Anticommuting sets for the Majorana–Hubbard model on a graph of six sites and seven bonds

The γᵢ are Hermitian, with γᵢγⱼ + γⱼγᵢ = 2δᵢⱼ, and act on 8 states, of both fermion parities. A string is a Hermitian product such as iγ₁γ₂, and squares to 1. Enclose the lowest eigenvalue E₀ of
  (a) H = −iγ₁γ₂ − iγ₁γ₃ − iγ₂γ₄ − iγ₃γ₄ − iγ₃γ₅ − iγ₄γ₅ − iγ₅γ₆ + γ₁γ₂γ₃γ₄
  (b) H = 2iγ₁γ₂ + 2iγ₁γ₃ + 2iγ₂γ₄ + 2iγ₃γ₄ + 2iγ₃γ₅ + 2iγ₄γ₅ + 2iγ₅γ₆ + γ₁γ₂γ₃γ₄

Bounds are rounded outwards (lower ones down, upper ones up). Percentages come from the rounded numbers as printed.

(a) Giving each term its own lowest eigenvalue, E₀ ≥ −8. These terms anticommute:
  iγ₁γ₂ with iγ₁γ₃, iγ₂γ₄
  iγ₁γ₃ with iγ₃γ₄, iγ₃γ₅
  iγ₂γ₄ with iγ₃γ₄, iγ₄γ₅
  iγ₃γ₄ with iγ₃γ₅, iγ₄γ₅
  iγ₃γ₅ with iγ₄γ₅, iγ₅γ₆, γ₁γ₂γ₃γ₄
  iγ₄γ₅ with iγ₅γ₆, γ₁γ₂γ₃γ₄
A sum Σ aP of mutually anticommuting strings squares to Σ a², so it is at least −√(Σ a²). Splitting the terms into such groups,
  −iγ₁γ₂ − iγ₁γ₃ ≥ −√(1 + 1) = −√2
  −iγ₂γ₄ − iγ₃γ₄ ≥ −√(1 + 1) = −√2
  −iγ₃γ₅ − iγ₄γ₅ − iγ₅γ₆ ≥ −√(1 + 1 + 1) = −√3
  γ₁γ₂γ₃γ₄ ≥ −1
and E₀ ≥ −1 − 2√2 − √3 ≥ −5.5605.

Putting a = ⟨P⟩ gives Σ⟨P⟩² ≤ 1 on any such set. These inequalities can be added with weights, even where the sets overlap. The weighted sets
  2 × {iγ₁γ₂, iγ₁γ₃}
  2 × {iγ₁γ₂, iγ₂γ₄}
  2 × {iγ₁γ₃, iγ₃γ₄, iγ₃γ₅}
  2 × {iγ₂γ₄, iγ₃γ₄, iγ₄γ₅}
  3 × {iγ₃γ₅, iγ₄γ₅, γ₁γ₂γ₃γ₄}
  3 × {iγ₃γ₅, iγ₄γ₅, iγ₅γ₆}
add up to 4⟨iγ₁γ₂⟩² + 4⟨iγ₁γ₃⟩² + 4⟨iγ₂γ₄⟩² + 4⟨iγ₃γ₄⟩² + 8⟨iγ₃γ₅⟩² + 8⟨iγ₄γ₅⟩² + 3⟨iγ₅γ₆⟩² + 3⟨γ₁γ₂γ₃γ₄⟩² ≤ 14. By Cauchy–Schwarz, with each squared coupling divided by its coefficient in that sum,
  ⟨H⟩² ≤ 14·(1/4 + 1/4 + 1/4 + 1/4 + 1/8 + 1/8 + 1/3 + 1/3) = 161/6,
so E₀ ≥ −5.1801.

For an upper bound, start from the state with iγ₁γ₂ = iγ₃γ₄ = iγ₅γ₆ = 1. With c = cos θ and s = sin θ, U = exp(iθG/2) has U†PU = cP + i·sPG if P anticommutes with G. Apply U in turn for
  G = iγ₄γ₆, c₁ = 24/25, s₁ = 7/25
  G = iγ₃γ₆, c₂ = 24/25, s₂ = 7/25
Only products of the fixed strings have nonzero means in the starting state, so ⟨iγ₁γ₂⟩ = 1, ⟨iγ₁γ₃⟩ = ⟨iγ₂γ₄⟩ = 0, ⟨iγ₃γ₄⟩ = ⟨iγ₅γ₆⟩ = c₁c₂ = 576/625, ⟨iγ₃γ₅⟩ = c₁s₂ = 168/625, ⟨iγ₄γ₅⟩ = s₁ = 7/25, ⟨γ₁γ₂γ₃γ₄⟩ = −c₁c₂ = −576/625. This gives ⟨H⟩ = −1 − 576/625 − 168/625 − 7/25 − 576/625 − 576/625 = −4.3136.

Hence −5.1801 ≤ E₀ ≤ −4.3136, a gap of 20% of the trial energy's depth below the spectrum's mean (at 0). Numerically (uncertified) E₀ ≈ −4.3525, so the lower bound has 96% of the slack. In the numerical ground state the sets have Σ⟨P⟩² ≈ 0.97, 0.97, 0.89, 0.89, 0.98, 0.98. Equality in the bound would need, among other things, ⟨iγ₁γ₃⟩ ≈ 0.68, ⟨iγ₂γ₄⟩ ≈ 0.68 and ⟨iγ₅γ₆⟩ ≈ 0.90, where that state has 0.04, 0.04 and 0.87.

(b) Term by term, E₀ ≥ −15. Grouping the terms,
  2iγ₁γ₂ + 2iγ₁γ₃ ≥ −√(4 + 4) = −2√2
  2iγ₂γ₄ + 2iγ₃γ₄ ≥ −√(4 + 4) = −2√2
  2iγ₃γ₅ + 2iγ₄γ₅ + 2iγ₅γ₆ ≥ −√(4 + 4 + 4) = −2√3
  γ₁γ₂γ₃γ₄ ≥ −1
and E₀ ≥ −1 − 4√2 − 2√3 ≥ −10.1210.

The weighted sets
  3 × {iγ₁γ₂, iγ₁γ₃}
  3 × {iγ₁γ₂, iγ₂γ₄}
  4 × {iγ₁γ₃, iγ₃γ₄, iγ₃γ₅}
  4 × {iγ₂γ₄, iγ₃γ₄, iγ₄γ₅}
  3 × {iγ₃γ₅, iγ₄γ₅, γ₁γ₂γ₃γ₄}
  6 × {iγ₃γ₅, iγ₄γ₅, iγ₅γ₆}
add up to 6⟨iγ₁γ₂⟩² + 7⟨iγ₁γ₃⟩² + 7⟨iγ₂γ₄⟩² + 8⟨iγ₃γ₄⟩² + 13⟨iγ₃γ₅⟩² + 13⟨iγ₄γ₅⟩² + 6⟨iγ₅γ₆⟩² + 3⟨γ₁γ₂γ₃γ₄⟩² ≤ 23. By Cauchy–Schwarz,
  ⟨H⟩² ≤ 23·(4/6 + 4/7 + 4/7 + 4/8 + 4/13 + 4/13 + 4/6 + 1/3) = 49289/546,
so E₀ ≥ −9.5013.

For an upper bound, start from the state with iγ₁γ₂ = iγ₃γ₄ = iγ₅γ₆ = −1. Apply U in turn for
  G = iγ₃γ₅, c₁ = 12/13, s₁ = −5/13
  G = iγ₄γ₅, c₂ = 12/13, s₂ = 5/13
Then ⟨iγ₁γ₂⟩ = −1, ⟨iγ₁γ₃⟩ = ⟨iγ₂γ₄⟩ = 0, ⟨iγ₃γ₄⟩ = ⟨iγ₅γ₆⟩ = ⟨γ₁γ₂γ₃γ₄⟩ = −c₁c₂ = −144/169, ⟨iγ₃γ₅⟩ = −c₁s₂ = −60/169, ⟨iγ₄γ₅⟩ = s₁ = −5/13. This gives ⟨H⟩ = 2·(−1) + 2·(−144/169) + 2·(−60/169) + 2·(−5/13) + 2·(−144/169) − 144/169 = −1308/169 ≤ −7.7396.

Hence −9.5013 ≤ E₀ ≤ −7.7396, a gap of 23% of the trial energy's depth below the spectrum's mean (at 0). Numerically E₀ ≈ −7.8641, so the lower bound has 93% of the slack. In the ground state the sets have Σ⟨P⟩² ≈ 0.95, 0.95, 0.85, 0.85, 0.96, 0.96. Equality in the bound would need, among other things, ⟨iγ₁γ₃⟩ ≈ −0.69 and ⟨iγ₂γ₄⟩ ≈ −0.69, where that state has −0.07 and −0.07.